A correlation in the Ising antiferromagnet in a field on the diamond lattice

The infinite diamond lattice has sites A and B in each cell (x,y,z). The bonds are A–B, A–B(−1,0,0), A–B(0,−1,0), A–B(0,0,−1) and their translates, where a bare letter means cell 0. Each site has a spin + or −, and δᵢⱼ is 1 for equal spins and 0 otherwise, while uᵢ is 1 for + and 0 for −. The Boltzmann weight has a factor (2/3)^δᵢⱼ for each bond and 3^uᵢ for each site. Up to a shift of the energy's zero, that is H = −ΣJσᵢσⱼ − hΣσᵢ with βJ = −0.203 and βh = 0.549. Bound ⟨δᵢⱼ⟩ on sites A and B(0,−1,0), averaged over the lattice's symmetries, in any periodic Gibbs state.

Bounds are rounded outwards (lower ones down, upper ones up), and the gaps between them come from the printed numbers.

Averaging over lattice symmetries keeps a state Gibbs. In a Gibbs state any finite set of free sites has Boltzmann probabilities given its boundary (the Dobrushin–Lanford–Ruelle equations), but the boundary's distribution is unknown. So any quantity's average lies between its least and greatest conditional mean, and terms that average to zero by symmetry may be added to it first. The tables give these conditional means, with one boundary state for each distinct row of means, and in each ⟨X⟩ is the wanted average.

Let site 0 = A be free, with the boundary 1 = B, 2 = B(−1,0,0), 3 = B(0,−1,0), 4 = B(0,0,−1). Take X = (δ₀₁ + δ₀₂ + δ₀₃ + δ₀₄)/4, Y = u₀ and V = (u₁ + u₂ + u₃ + u₄)/4. By symmetry ⟨Y⟩ = ⟨V⟩.
boundary | odds +:− | X | Y | V | X + (1/5)(Y − V) | X + (1/11)(Y − V)
++++ | 16:27 | 16/43 | 16/43 | 1 | 53/215 | 0.315
+++− | 4:3 | 15/28 | 4/7 | 3/4 | 0.500 | 0.519
++−− | 3:1 | 1/2 | 3/4 | 1/2 | 0.550 | 23/44
+−−− | 27:4 | 39/124 | 27/31 | 1/4 | 0.439 | 0.371
−−−− | 243:16 | 16/259 | 243/259 | 0 | 0.249 | 0.147
X + (1/5)(Y − V) is least at ++++, so ⟨X⟩ ≥ 53/215. X + (1/11)(Y − V) is greatest at ++−−, so ⟨X⟩ ≤ 23/44.

Let sites 0 = B(−1,0,0) and 1 = A be free, with the boundary 2 = A(−1,0,0), 3 = A(−1,1,0), 4 = A(−1,0,1), 5 = B, 6 = B(0,−1,0), 7 = B(0,0,−1). Take X = δ₀₁, Y = (δ₀₂ + δ₀₃ + δ₀₄ + δ₁₅ + δ₁₆ + δ₁₇)/6, V = (u₀ + u₁)/2 and W = (u₂ + u₃ + u₄ + u₅ + u₆ + u₇)/6. By symmetry ⟨X⟩ = ⟨Y⟩ and ⟨V⟩ = ⟨W⟩.
boundary | odds ++:+−:−+:−− | X | Y | V | W | X + (9/11)(X − Y) − (3/5)(V − W) | X − (8/23)(X − Y) − (2/17)(V − W)
++++++ | 64:108:108:81 | 145/361 | 172/361 | 172/361 | 1 | 0.655 | 0.489
+++++− | 16:12:27:9 | 25/64 | 191/384 | 71/128 | 5/6 | 0.470 | 0.461
++++−− | 48:16:81:12 | 60/157 | 377/942 | 193/314 | 2/3 | 0.399 | 0.395
+++−−− | 432:64:729:48 | 0.3771 | 16/67 | 0.6508 | 1/2 | 0.400 | 0.311
++−++− | 4:3:3:1 | 5/11 | 6/11 | 7/11 | 2/3 | 241/605 | 0.48973
++−+−− | 36:12:27:4 | 40/79 | 37/79 | 111/158 | 1/2 | 0.416 | 0.469
++−−−− | 324:48:243:16 | 340/631 | 0.316 | 0.744 | 1/3 | 0.475 | 0.413
+−−+−− | 81:27:27:4 | 85/139 | 170/417 | 108/139 | 1/3 | 0.512 | 0.488
+−−−−− | 729:108:243:16 | 0.6797 | 0.2626 | 0.8253 | 1/6 | 0.626 | 0.457
−−−−−− | 6561:972:972:64 | 0.773 | 0.121 | 0.879 | 0 | 0.779 | 0.443
X + (9/11)(X − Y) − (3/5)(V − W) is least at ++−++−, so ⟨X⟩ ≥ 241/605. X − (8/23)(X − Y) − (2/17)(V − W) is greatest at ++−++−, so ⟨X⟩ ≤ 0.4898.

Using every such identity gives a linear program for the boundary states' probabilities. Each row below adds one set of free sites, which replaces any that it contains. Gaps are relative to |⟨δᵢⱼ⟩ − 1/2|, the distance from random states, which is 0.0475 at the last row's midpoint.
region added | unknowns | ⟨δᵢⱼ⟩ ≥ | ⟨δᵢⱼ⟩ ≤ | gap | time
each single site | 5 | 0.247 | 0.521 | 577% | <0.01 s
B(−1,0,0), A | 13 | 0.399 | 0.489 | 189% | 0.01 s
B(0,−1,0), A(1,−1,0), A | 84 | 0.428 | 0.468 | 84% | 0.05 s
B(0,0,−1), A(1,0,−1), A(0,1,−1), A | 208 | 0.428 | 0.464 | 76% | 0.2 s
B(0,0,−1), A(1,0,−1), B(0,−1,0), A(1,−1,0), A | 1,296 | 0.444 | 0.461 | 36% | 11 s
B(1,−1,−1), B(0,0,−1), A(1,0,−1), B(0,−1,0), A(1,−1,0), A | 638 | 0.444 | 0.461 | 36% | 2 s

In row 4, the range is [0.381, 0.568] from one region and its own symmetries alone, [0.404, 0.470] with identities between single sites and [0.428, 0.465] with those between pairs. With the weight (2/3)^(δᵢⱼ) changed to w^(δᵢⱼ), row 4 gives [0.051, 0.357] at w = 1/3, [0.239, 0.403] at w = 1/2, [0.519, 0.525] at w = 4/5 and [0.560, 0.562] at w = 7/8.